Spectral gap of a quantum graph with twelve vertices and twelve wires

The wires are AB, CF, GH of length 1; BE, DI, GL of length 2; BC, FK of length 3; CD, DG, EF, EJ of length 4. The Hamiltonian is −d²/dx², with ψ continuous and outgoing slopes that add up to zero at each vertex, so λ₁ = 0. Bound the gap λ₂. Does deleting a wire raise it or lower it?

Bounds are rounded outwards (lower ones down, upper ones up). Percentages and ratios come from the printed bounds.

Cutting AB, CD, DG, DI, EJ, FK, GH or GL disconnects the graph, so rearrangement compares it only with an interval of the same length 31 (Nicaise): λ₂ ≥ π²/961 ≥ 0.0102.

From above, take ψ linear on each wire, with A = −4, B = −4, C = −2, D = 5, E = −5, F = −3, G = 9, H = 9, I = 5, J = −6, K = −3, L = 9.

wire | ℓ | ∫ψ′² | ∫ψ | ∫ψ²
AB | 1 | 0 | −4 | 16
BC | 3 | 4/3 | −9 | 28
BE | 2 | 1/2 | −9 | 122/3
CD | 4 | 49/4 | 6 | 76/3
CF | 1 | 1 | −5/2 | 19/3
DG | 4 | 4 | 28 | 604/3
DI | 2 | 0 | 10 | 50
EF | 4 | 1 | −16 | 196/3
EJ | 4 | 1/4 | −22 | 364/3
FK | 3 | 0 | −9 | 27
GH | 1 | 0 | 9 | 81
GL | 2 | 0 | 18 | 162
all | 31 | 61/3 | −1/2 | 2473/3

With its mean removed, λ₂ ≤ (61/3)/(2473/3 − (−1/2)²/31) = 7564/306649 ≤ 0.02467.

On all such functions, ∫ψ′² − 0.024∫ψ² has the diagonal (0.992, 1.785, 1.519, 0.92, 0.92, 1.519, 1.694, 0.992, 0.484, 0.218, 0.3093, 0.484) and the off-diagonals −1.004 for ℓ = 1, −0.508 for ℓ = 2, −0.3453 for ℓ = 3 and −0.266 for ℓ = 4. Of its pivots 0.992, 0.769, 1.36, 0.868, 0.544, 0.374, 1.60, 0.361, 0.079, −0.185, 0.587, 0.0034, one is negative, so these functions' gap exceeds 0.024. The rest of a general ψ vanishes at the vertices, adds its energy without a cross term, and costs at least π²/16. By Cauchy–Schwarz, 1/λ₂ ≤ 1/0.024 + 16/π², so λ₂ ≥ 0.02310. Dividing the wires into equal elements, the same two arguments give:

length | nodes | lower | upper | width/upper | time
1 | 31 | 0.023900 | 0.023959 | 0.25% | 3 ms
1/2 | 62 | 0.023907 | 0.023923 | 0.067% | 5 ms
1/4 | 124 | 0.0239097 | 0.0239135 | 0.016% | 10 ms
1/8 | 248 | 0.02391026 | 0.02391120 | 0.0039% | 60 ms

On a wire of length ℓ, a solution of energy k² is fixed by its end values, which allows an exact count. The number of levels below k² is Σ⌊kℓ/π⌋ plus the number of negative Gaussian pivots of the vertex matrix with diagonal Σ cot kℓ and off-diagonals −1/sin kℓ.

Here every kℓ is below π, so only the pivots count.

k | pivots, A to L | count
0.15462 | 6.42, 4.97, 8.82, 5.60, 3.51, 2.39, 10.3, 2.33, 0.492, −1.33, 3.66, 0.00019 | 1
0.15464 | 6.42, 4.97, 8.81, 5.60, 3.51, 2.39, 10.3, 2.33, 0.492, −1.33, 3.66, −0.00019 | 2

The count alone gives 0.0239073 ≤ λ₂ ≤ 0.0239136, and its lower bound is 2.3 times the first one. The elements' best lower and upper bounds are sharper, so in all 0.02391026 ≤ λ₂ ≤ 0.02391120.

Deleting a wire removes both a connection and some length. The same count is repeated for each wire that lies on a loop.

deleted | trial ψ at its vertices | new λ₂ ≥ | new λ₂ ≤ | change of midpoint
BC | −4, −2 | 0.019587 | 0.019588 | −18%
EF | −5, −3 | 0.022811 | 0.022812 | −4.6%
BE | −4, −5 | 0.022829 | 0.022830 | −4.5%
CF | −2, −3 | 0.015605 | 0.015606 | −35%

Among these, the largest fall is 35%, for CF.